Frustration among ten commuting Pauli strings on four qubits

Each site has a spin ½ with Pauli matrices X, Y, Z, and a string is a product of these. Using the relations among its commuting terms, find the lowest eigenvalue E₀ of
  (a) H = −3Z₁X₄ − 3Y₂Y₃ − 4Z₁X₂X₃ + 3Y₁Y₂Z₄ + 2X₁Y₂Y₄ − 5X₁Y₃Y₄ − 2Y₁Y₃Z₄ − 5X₂X₃X₄ − 3Z₂Z₃X₄ + 3Y₁X₂Z₃Y₄
  (b) H = −X₁X₄ − 3X₂Y₃ − 2X₁Z₂Z₃ + Y₁X₂Z₄ + 2Z₁X₂Y₄ + 3Y₁Y₃Z₄ − 3Y₂X₃X₄ − 2Y₁Y₂Z₃Y₄ − 3Z₁Y₂Z₃Z₄ + 2X₁X₂Y₃X₄
  (c) H = X₁X₄ − X₂Y₃ + X₁Y₂X₃ − X₁Z₂Z₃ − Z₁X₂Y₄ − Z₁Y₃Y₄ − Y₁Y₃Z₄ − Y₂X₃X₄ − X₁X₂Y₃X₄ − Y₁Y₂Z₃Y₄
  (d) H = −Z₁Z₄ + Y₂Y₃ − 2Z₁Z₂X₃ − 2X₁Y₂Y₄ − Y₁Y₃X₄ − 2X₁Y₃Y₄ − Z₂X₃Z₄ − X₂Z₃Z₄ − X₁Z₂Z₃X₄ − Y₁Z₂Z₃Y₄

(a) Give each string the sign that H favours: g₁ = Z₁X₄, g₂ = Y₂Y₃, g₃ = Z₁X₂X₃, g₄ = −Y₁Y₂Z₄, g₅ = −X₁Y₂Y₄, g₆ = X₁Y₃Y₄, g₇ = Y₁Y₃Z₄, g₈ = X₂X₃X₄, g₉ = Z₂Z₃X₄, g₁₀ = −Y₁X₂Z₃Y₄. With the projectors uₖ = (1 − gₖ)/2,
  H = −33 + 6u₁ + 6u₂ + 8u₃ + 6u₄ + 4u₅ + 10u₆ + 4u₇ + 10u₈ + 6u₉ + 6u₁₀.

Where a product is −1, at least one factor is −1. Among the frustrated products are
  g₁g₄g₅ = (X₁Y₂Y₄)(−X₁Y₂Y₄) = −1, so u₁ + u₄ + u₅ ≥ 1
  g₂g₅g₆ = (−X₁Y₃Y₄)(X₁Y₃Y₄) = −1, so u₂ + u₅ + u₆ ≥ 1
  g₂g₈g₉ = (−Z₂Z₃X₄)(Z₂Z₃X₄) = −1, so u₂ + u₈ + u₉ ≥ 1
  g₄g₉g₁₀ = (Y₁X₂Z₃Y₄)(−Y₁X₂Z₃Y₄) = −1, so u₄ + u₉ + u₁₀ ≥ 1
  g₇g₈g₁₀ = (Y₁X₂Z₃Y₄)(−Y₁X₂Z₃Y₄) = −1, so u₇ + u₈ + u₁₀ ≥ 1
With weights 2, 2, 4, 2 and 4 they add up to 2u₁ + 6u₂ + 4u₄ + 4u₅ + 2u₆ + 4u₇ + 8u₈ + 6u₉ + 6u₁₀ ≥ 14. No coefficient exceeds H's, so E₀ ≥ −33 + 14 = −19.

The strings g₁, g₂, g₃ and g₄ are independent, so some state has g₁ = g₂ = g₃ = g₄ = 1. In it
  g₅ = −g₁g₄ = −1
  g₆ = g₁g₂g₄ = 1
  g₇ = −g₂g₄ = −1
  g₈ = g₁g₃ = 1
  g₉ = −g₁g₂g₃ = −1
  g₁₀ = g₁g₂g₃g₄ = 1
It pays for g₅, g₇ and g₉, and has energy −33 + 4 + 4 + 6 = −19. The bounds meet, so E₀ = −19.

(b) Let g₁ = X₁X₄, g₂ = X₂Y₃, g₃ = X₁Z₂Z₃, g₄ = −Y₁X₂Z₄, g₅ = −Z₁X₂Y₄, g₆ = −Y₁Y₃Z₄, g₇ = Y₂X₃X₄, g₈ = Y₁Y₂Z₃Y₄, g₉ = Z₁Y₂Z₃Z₄, g₁₀ = −X₁X₂Y₃X₄. Then
  H = −22 + 2u₁ + 6u₂ + 4u₃ + 2u₄ + 4u₅ + 6u₆ + 6u₇ + 4u₈ + 6u₉ + 4u₁₀.

Among the frustrated products are
  g₁g₈g₉ = (−Z₁Y₂Z₃Z₄)(Z₁Y₂Z₃Z₄) = −1, so u₁ + u₈ + u₉ ≥ 1
  g₅g₆g₁₀ = (X₁X₂Y₃X₄)(−X₁X₂Y₃X₄) = −1, so u₅ + u₆ + u₁₀ ≥ 1
  g₆g₇g₈ = (−Y₁Y₂Z₃Y₄)(Y₁Y₂Z₃Y₄) = −1, so u₆ + u₇ + u₈ ≥ 1
With weights 2, 4 and 2 they add up to 2u₁ + 4u₅ + 6u₆ + 2u₇ + 4u₈ + 2u₉ + 4u₁₀ ≥ 8, so E₀ ≥ −22 + 8 = −14.

The strings g₁, g₂, g₃ and g₄ are independent, so some state has g₁ = g₂ = g₃ = g₄ = 1. In it
  g₅ = g₁g₄ = 1
  g₆ = g₂g₄ = 1
  g₇ = g₁g₂g₃ = 1
  g₈ = −g₁g₃g₄ = −1
  g₉ = g₃g₄ = 1
  g₁₀ = −g₁g₂ = −1
It pays for g₈ and g₁₀, and has energy −22 + 4 + 4 = −14. The bounds meet, so E₀ = −14.

(c) Let g₁ = −X₁X₄, g₂ = X₂Y₃, g₃ = −X₁Y₂X₃, g₄ = X₁Z₂Z₃, g₅ = Z₁X₂Y₄, g₆ = Z₁Y₃Y₄, g₇ = Y₁Y₃Z₄, g₈ = Y₂X₃X₄, g₉ = X₁X₂Y₃X₄, g₁₀ = Y₁Y₂Z₃Y₄. Then
  H = −10 + 2u₁ + 2u₂ + 2u₃ + 2u₄ + 2u₅ + 2u₆ + 2u₇ + 2u₈ + 2u₉ + 2u₁₀.

Among the frustrated products are
  g₁g₆g₇ = (−Y₁Y₃Z₄)(Y₁Y₃Z₄) = −1, so u₁ + u₆ + u₇ ≥ 1
  g₂g₃g₄ = (−X₁Z₂Z₃)(X₁Z₂Z₃) = −1, so u₂ + u₃ + u₄ ≥ 1
With weights 2 and 2 they add up to 2u₁ + 2u₂ + 2u₃ + 2u₄ + 2u₆ + 2u₇ ≥ 4, so E₀ ≥ −10 + 4 = −6.

The strings g₁, g₂, g₃ and g₅ are independent, so some state has g₁ = g₃ = g₅ = 1, g₂ = −1. In it
  g₄ = −g₂g₃ = 1
  g₆ = g₂g₅ = −1
  g₇ = −g₁g₂g₅ = 1
  g₈ = g₁g₃ = 1
  g₉ = −g₁g₂ = 1
  g₁₀ = −g₂g₃g₅ = 1
It pays for g₂ and g₆, and has energy −10 + 2 + 2 = −6. The bounds meet, so E₀ = −6.

(d) Let g₁ = Z₁Z₄, g₂ = −Y₂Y₃, g₃ = Z₁Z₂X₃, g₄ = X₁Y₂Y₄, g₅ = Y₁Y₃X₄, g₆ = X₁Y₃Y₄, g₇ = Z₂X₃Z₄, g₈ = X₂Z₃Z₄, g₉ = X₁Z₂Z₃X₄, g₁₀ = Y₁Z₂Z₃Y₄. Then
  H = −13 + 2u₁ + 2u₂ + 4u₃ + 4u₄ + 2u₅ + 4u₆ + 2u₇ + 2u₈ + 2u₉ + 2u₁₀.

Among the frustrated products are
  g₂g₇g₈ = (−X₂Z₃Z₄)(X₂Z₃Z₄) = −1, so u₂ + u₇ + u₈ ≥ 1
  g₃g₆g₁₀ = (−Y₁Z₂Z₃Y₄)(Y₁Z₂Z₃Y₄) = −1, so u₃ + u₆ + u₁₀ ≥ 1
With weights 2 and 2 they add up to 2u₂ + 2u₃ + 2u₆ + 2u₇ + 2u₈ + 2u₁₀ ≥ 4, so E₀ ≥ −13 + 4 = −9.

The strings g₁, g₂, g₃ and g₄ are independent, so some state has g₁ = g₃ = g₄ = 1, g₂ = −1. In it
  g₅ = −g₁g₂g₄ = 1
  g₆ = −g₂g₄ = 1
  g₇ = g₁g₃ = 1
  g₈ = −g₁g₂g₃ = 1
  g₉ = −g₁g₂g₃g₄ = 1
  g₁₀ = g₂g₃g₄ = −1
It pays for g₂ and g₁₀, and has energy −13 + 2 + 2 = −9. The bounds meet, so E₀ = −9.